Frustration among eight commuting Pauli strings on four qubits

Each site has a spin ½ with Pauli matrices X, Y, Z, and a string is a product of these. Using the relations among its commuting terms, find the lowest eigenvalue E₀ of
  (a) H = −3X₁Z₂ + 3Z₃Y₄ + 2Y₁X₂Z₃ + Z₁Y₂Y₄ − 2X₁Y₃X₄ + 2X₁X₃Z₄ − Z₁X₂X₃X₄ − Z₁X₂Y₃Z₄
  (b) H = −X₁Z₂ − Z₃X₄ − Z₁X₂Z₃ − 2Y₁Y₂Z₃ − Z₁X₂X₄ − X₁Y₃Y₄ + 2Z₂Y₃Y₄ − 2Z₂X₃Z₄
  (c) H = −4Z₁Z₂ − 2Z₃Z₄ + 4X₁X₂Z₃ + 2Y₁Y₂Z₃ − 5Z₁X₃X₄ − 2Z₁Y₃Y₄ + 3Z₂Y₃Y₄ − 5Y₁X₂Y₃X₄
  (d) H = −2Z₁X₂ + 2Z₃Z₄ + Y₁Y₂Z₃ + X₁Z₂Z₄ − 2Y₁Y₂Z₄ − 2Z₁Y₃Y₄ − 2X₂Y₃Y₄ + X₁Y₂Y₃X₄

(a) Give each string the sign that H favours: g₁ = X₁Z₂, g₂ = −Z₃Y₄, g₃ = −Y₁X₂Z₃, g₄ = −Z₁Y₂Y₄, g₅ = X₁Y₃X₄, g₆ = −X₁X₃Z₄, g₇ = Z₁X₂X₃X₄, g₈ = Z₁X₂Y₃Z₄. With the projectors uₖ = (1 − gₖ)/2,
  H = −15 + 6u₁ + 6u₂ + 4u₃ + 2u₄ + 4u₅ + 4u₆ + 2u₇ + 2u₈.

Where a product is −1, at least one factor is −1. Among the frustrated products are
  g₂g₅g₆ = (X₁X₃Z₄)(−X₁X₃Z₄) = −1, so u₂ + u₅ + u₆ ≥ 1
  g₂g₇g₈ = (−Z₁X₂Y₃Z₄)(Z₁X₂Y₃Z₄) = −1, so u₂ + u₇ + u₈ ≥ 1
With weights 4 and 2 they add up to 6u₂ + 4u₅ + 4u₆ + 2u₇ + 2u₈ ≥ 6. No coefficient exceeds H's, so E₀ ≥ −15 + 6 = −9.

The strings g₁, g₂, g₃ and g₅ are independent, so some state has g₁ = g₂ = g₃ = g₅ = 1. In it
  g₄ = g₁g₂g₃ = 1
  g₆ = −g₂g₅ = −1
  g₇ = g₃g₅ = 1
  g₈ = −g₂g₃g₅ = −1
It pays for g₆ and g₈, and has energy −15 + 4 + 2 = −9. The bounds meet, so E₀ = −9.

(b) Let g₁ = X₁Z₂, g₂ = Z₃X₄, g₃ = Z₁X₂Z₃, g₄ = Y₁Y₂Z₃, g₅ = Z₁X₂X₄, g₆ = X₁Y₃Y₄, g₇ = −Z₂Y₃Y₄, g₈ = Z₂X₃Z₄. Then
  H = −11 + 2u₁ + 2u₂ + 2u₃ + 4u₄ + 2u₅ + 2u₆ + 4u₇ + 4u₈.

Among the frustrated products are
  g₁g₆g₇ = (Z₂Y₃Y₄)(−Z₂Y₃Y₄) = −1, so u₁ + u₆ + u₇ ≥ 1
  g₂g₇g₈ = (−Z₂X₃Z₄)(Z₂X₃Z₄) = −1, so u₂ + u₇ + u₈ ≥ 1
With weights 2 and 2 they add up to 2u₁ + 2u₂ + 2u₆ + 4u₇ + 2u₈ ≥ 4, so E₀ ≥ −11 + 4 = −7.

The strings g₁, g₂, g₃ and g₆ are independent, so some state has g₁ = g₂ = g₃ = g₆ = 1. In it
  g₄ = g₁g₃ = 1
  g₅ = g₂g₃ = 1
  g₇ = −g₁g₆ = −1
  g₈ = g₁g₂g₆ = 1
It pays for g₇, and has energy −11 + 4 = −7. The bounds meet, so E₀ = −7.

(c) Let g₁ = Z₁Z₂, g₂ = Z₃Z₄, g₃ = −X₁X₂Z₃, g₄ = −Y₁Y₂Z₃, g₅ = Z₁X₃X₄, g₆ = Z₁Y₃Y₄, g₇ = −Z₂Y₃Y₄, g₈ = Y₁X₂Y₃X₄. Then
  H = −27 + 8u₁ + 4u₂ + 8u₃ + 4u₄ + 10u₅ + 4u₆ + 6u₇ + 10u₈.

Among the frustrated products are
  g₁g₃g₄ = (Y₁Y₂Z₃)(−Y₁Y₂Z₃) = −1, so u₁ + u₃ + u₄ ≥ 1
  g₂g₅g₆ = (−Z₁Y₃Y₄)(Z₁Y₃Y₄) = −1, so u₂ + u₅ + u₆ ≥ 1
  g₃g₅g₈ = (−Y₁X₂Y₃X₄)(Y₁X₂Y₃X₄) = −1, so u₃ + u₅ + u₈ ≥ 1
With weights 2, 4 and 6 they add up to 2u₁ + 4u₂ + 8u₃ + 2u₄ + 10u₅ + 4u₆ + 6u₈ ≥ 12, so E₀ ≥ −27 + 12 = −15.

The strings g₁, g₂, g₃ and g₅ are independent, so some state has g₁ = g₂ = g₅ = 1, g₃ = −1. In it
  g₄ = −g₁g₃ = 1
  g₆ = −g₂g₅ = −1
  g₇ = g₁g₂g₅ = 1
  g₈ = −g₃g₅ = 1
It pays for g₃ and g₆, and has energy −27 + 8 + 4 = −15. The bounds meet, so E₀ = −15.

(d) Let g₁ = Z₁X₂, g₂ = −Z₃Z₄, g₃ = −Y₁Y₂Z₃, g₄ = −X₁Z₂Z₄, g₅ = Y₁Y₂Z₄, g₆ = Z₁Y₃Y₄, g₇ = X₂Y₃Y₄, g₈ = −X₁Y₂Y₃X₄. Then
  H = −13 + 4u₁ + 4u₂ + 2u₃ + 2u₄ + 4u₅ + 4u₆ + 4u₇ + 2u₈.

Among the frustrated products are
  g₁g₄g₅ = (−Y₁Y₂Z₄)(Y₁Y₂Z₄) = −1, so u₁ + u₄ + u₅ ≥ 1
  g₅g₆g₈ = (X₁Y₂Y₃X₄)(−X₁Y₂Y₃X₄) = −1, so u₅ + u₆ + u₈ ≥ 1
With weights 2 and 2 they add up to 2u₁ + 2u₄ + 4u₅ + 2u₆ + 2u₈ ≥ 4, so E₀ ≥ −13 + 4 = −9.

The strings g₁, g₂, g₃ and g₆ are independent, so some state has g₁ = g₂ = g₃ = g₆ = 1. In it
  g₄ = −g₁g₂g₃ = −1
  g₅ = g₂g₃ = 1
  g₇ = g₁g₆ = 1
  g₈ = −g₂g₃g₆ = −1
It pays for g₄ and g₈, and has energy −13 + 2 + 2 = −9. The bounds meet, so E₀ = −9.